A sum of squares for the Hubbard model on a hexagon

The operator cᵢσ removes an electron of spin σ, with nᵢσ = c†ᵢσcᵢσ and nᵢ = nᵢ↑ + nᵢ↓. Summing over both spins, over all sites and over the bonds 1–2, 1–6, 2–3, 3–4, 4–5, 5–6, H = −Σ t(c†ᵢσcⱼσ + h.c.) + Σ U nᵢ↑nᵢ↓. There are N particles. Enclose the lowest eigenvalue E₀ for
  (a) t = 3; U = 4; N = 6
  (b) t = 2; U = 1; N = 6

Bounds are rounded outwards (lower ones down, upper ones up). Percentages come from the rounded numbers as printed.

(a) The aim is to write the energy as a constant plus squares A†A, whose means cannot be negative. H is unchanged by complex conjugation, ↑ ↔ ↓ and the site permutations (1 2 3 4 5 6) and (1 3)(4 6). Average the ground state over the group that these generate, and write ≃ between operators that then have equal means. Then H ≃ −72c†₁↑c₂↑ + 24n₁↑n₁↓. Take
  A₁ = 6c₂↑ − 7c₃↑ + 6c₄↑ − 4n₃↓c₃↑
    A₁†A₁ = 36n₂↑ + 49n₃↑ + 36n₄↑ + 72n₃↑n₃↓ − (42c†₂↑c₃↑ − 36c†₂↑c₄↑ + 42c†₃↑c₄↑ + 24n₃↓c†₂↑c₃↑ + 24n₃↓c†₃↑c₄↑ + h.c.) ≃ 121n₁↑ − 168c†₁↑c₂↑ + 72c†₁↑c₃↑ + 72n₁↑n₁↓ − 96n₁↑c†₁↓c₂↓
  A₂ = 6c†₁↑ + 6c†₅↑ + 11c†₆↑ − 4n₆↓c†₆↑
    A₂†A₂ = 193 − 36n₁↑ − 36n₅↑ − 121n₆↑ − 72n₆↓ + 72n₆↑n₆↓ − (36c†₁↑c₅↑ + 66c†₁↑c₆↑ + 66c†₅↑c₆↑ − 24n₆↓c†₁↑c₆↑ − 24n₆↓c†₅↑c₆↑ + h.c.) ≃ 193 − 265n₁↑ − 264c†₁↑c₂↑ − 72c†₁↑c₃↑ + 72n₁↑n₁↓ + 96n₁↑c†₁↓c₂↓
  (Σn − 6) ≃ −6 + 12n₁↑, whose mean is 0
Let W = A₁†A₁ + A₂†A₂ + 12(Σn − 6), and compare it with the energy term by term:
operator | coefficient in W | in 6H
c†₁↑c₂↑ | −168 − 264 = −432 | −432
n₁↑n₁↓ | 72 + 72 = 144 | 144
n₁↑ | 121 − 265 + 12·12 = 0 | 0
c†₁↑c₃↑ | 72 − 72 = 0 | 0
n₁↑c†₁↓c₂↓ | −96 + 96 = 0 | 0
1 | 193 + 12·(−6) = 121 | 0
So 6H ≃ W − 121. As ⟨W⟩ ≥ 0, E₀ ≥ −121/6 ≥ −20.1667.

For an upper bound, fill the orthogonal orbitals (−2, −1, 1, 2, 1, −1), (0, 1, 1, 0, −1, −1) and (1, 1, 1, 1, 1, 1) with both spins. Then γᵢⱼ = ⟨c†ᵢcⱼ⟩ for one spin is the sum of vᵢvⱼ/|v|² over the orbitals v, so γ₁₁ = γ₂₂ = γ₃₃ = γ₄₄ = γ₅₅ = γ₆₆ = 1/2, γ₁₂ = γ₁₆ = γ₂₃ = γ₃₄ = γ₄₅ = γ₅₆ = 1/3. By Wick's theorem, ⟨nᵢnⱼ⟩ = γᵢᵢγⱼⱼ − γᵢⱼ², without the last term for opposite spins, so ⟨n₁↑n₁↓⟩ = ⟨n₂↑n₂↓⟩ = ⟨n₃↑n₃↓⟩ = ⟨n₄↑n₄↓⟩ = ⟨n₅↑n₅↓⟩ = ⟨n₆↑n₆↓⟩ = 1/4. This gives −72·(1/3) = −24 from the hopping and 24·(1/4) = 6 from the interaction. So ⟨H⟩ = −18.

Hence −20.1667 ≤ E₀ ≤ −18, a gap of 9.0% of the energy that the trial state gains by hopping (24). Numerically (uncertified) E₀ ≈ −18.5413, so the lower bound has 75% of the slack.

(b) Average as before. Then H ≃ −48c†₁↑c₂↑ + 6n₁↑n₁↓. Take
  A₁ = c₂↑ + 2c₃↑ − 5c₄↑ + 6c₅↑ − 2c₆↑ − n₄↓c₄↑
    A₁†A₁ = n₂↑ + 4n₃↑ + 25n₄↑ + 36n₅↑ + 4n₆↑ + 11n₄↑n₄↓ + (2c†₂↑c₃↑ − 5c†₂↑c₄↑ + 6c†₂↑c₅↑ − 2c†₂↑c₆↑ − 10c†₃↑c₄↑ + 12c†₃↑c₅↑ − 4c†₃↑c₆↑ − 30c†₄↑c₅↑ + 10c†₄↑c₆↑ − 12c†₅↑c₆↑ − n₄↓c†₂↑c₄↑ − 2n₄↓c†₃↑c₄↑ − 6n₄↓c†₄↑c₅↑ + 2n₄↓c†₄↑c₆↑ + h.c.) ≃ 70n₁↑ − 100c†₁↑c₂↑ + 30c†₁↑c₃↑ + 4c†₁↑c₄↑ + 11n₁↑n₁↓ − 16n₁↑c†₁↓c₂↓ + 2n₁↑c†₁↓c₃↓
  A₂ = 11c†₁↑ + 6c†₂↑ + c†₅↑ + 6c†₆↑ − 2n₁↓c†₁↑
    A₂†A₂ = 194 − 121n₁↑ − 40n₁↓ − 36n₂↑ − n₅↑ − 36n₆↑ + 40n₁↑n₁↓ − (66c†₁↑c₂↑ + 11c†₁↑c₅↑ + 66c†₁↑c₆↑ + 6c†₂↑c₅↑ + 36c†₂↑c₆↑ + 6c†₅↑c₆↑ − 12n₁↓c†₁↑c₂↑ − 2n₁↓c†₁↑c₅↑ − 12n₁↓c†₁↑c₆↑ + h.c.) ≃ 194 − 234n₁↑ − 276c†₁↑c₂↑ − 94c†₁↑c₃↑ − 12c†₁↑c₄↑ + 40n₁↑n₁↓ + 48n₁↑c†₁↓c₂↓ + 4n₁↑c†₁↓c₃↓
  (Σn − 6) ≃ −6 + 12n₁↑, whose mean is 0
Let W = 3A₁†A₁ + A₂†A₂ + 2(Σn − 6):
operator | in W | in 12H
c†₁↑c₂↑ | 3·(−100) − 276 = −576 | −576
n₁↑n₁↓ | 3·11 + 40 = 73 | 72
n₁↑ | 3·70 − 234 + 2·12 = 0 | 0
c†₁↑c₃↑ | 3·30 − 94 = −4 | 0
c†₁↑c₄↑ | 3·4 − 12 = 0 | 0
n₁↑c†₁↓c₃↓ | 3·2 + 4 = 10 | 0
n₁↑c†₁↓c₂↓ | 3·(−16) + 48 = 0 | 0
1 | 194 + 2·(−6) = 182 | 0
So 12H ≃ W − 182 + 4c†₁↑c₃↑ − n₁↑n₁↓ − 10n₁↑c†₁↓c₃↓. As ⟨W⟩ ≥ 0 and products of n's have means in [0, 1] and the other terms in [−½, ½], E₀ ≥ (−182 − 2 − 1 − 5)/12 = −95/6 ≥ −15.8334.

For an upper bound, fill the orthogonal orbitals (1, 1, 1, 1, 1, 1), (0, 1, 1, 0, −1, −1) and (2, 1, −1, −2, −1, 1) with both spins. Then γ₁₁ = γ₂₂ = γ₃₃ = γ₄₄ = γ₅₅ = γ₆₆ = 1/2, γ₁₂ = γ₁₆ = γ₂₃ = γ₃₄ = γ₄₅ = γ₅₆ = 1/3. By Wick's theorem, ⟨n₁↑n₁↓⟩ = ⟨n₂↑n₂↓⟩ = ⟨n₃↑n₃↓⟩ = ⟨n₄↑n₄↓⟩ = ⟨n₅↑n₅↓⟩ = ⟨n₆↑n₆↓⟩ = 1/4. This gives −48·(1/3) = −16 from the hopping and 6·(1/4) = 3/2 from the interaction. So ⟨H⟩ = −29/2 = −14.5.

Hence −15.8334 ≤ E₀ ≤ −14.5, a gap of 8.3% of the energy that the trial state gains by hopping (16). Numerically E₀ ≈ −14.5504, so the lower bound has 96% of the slack.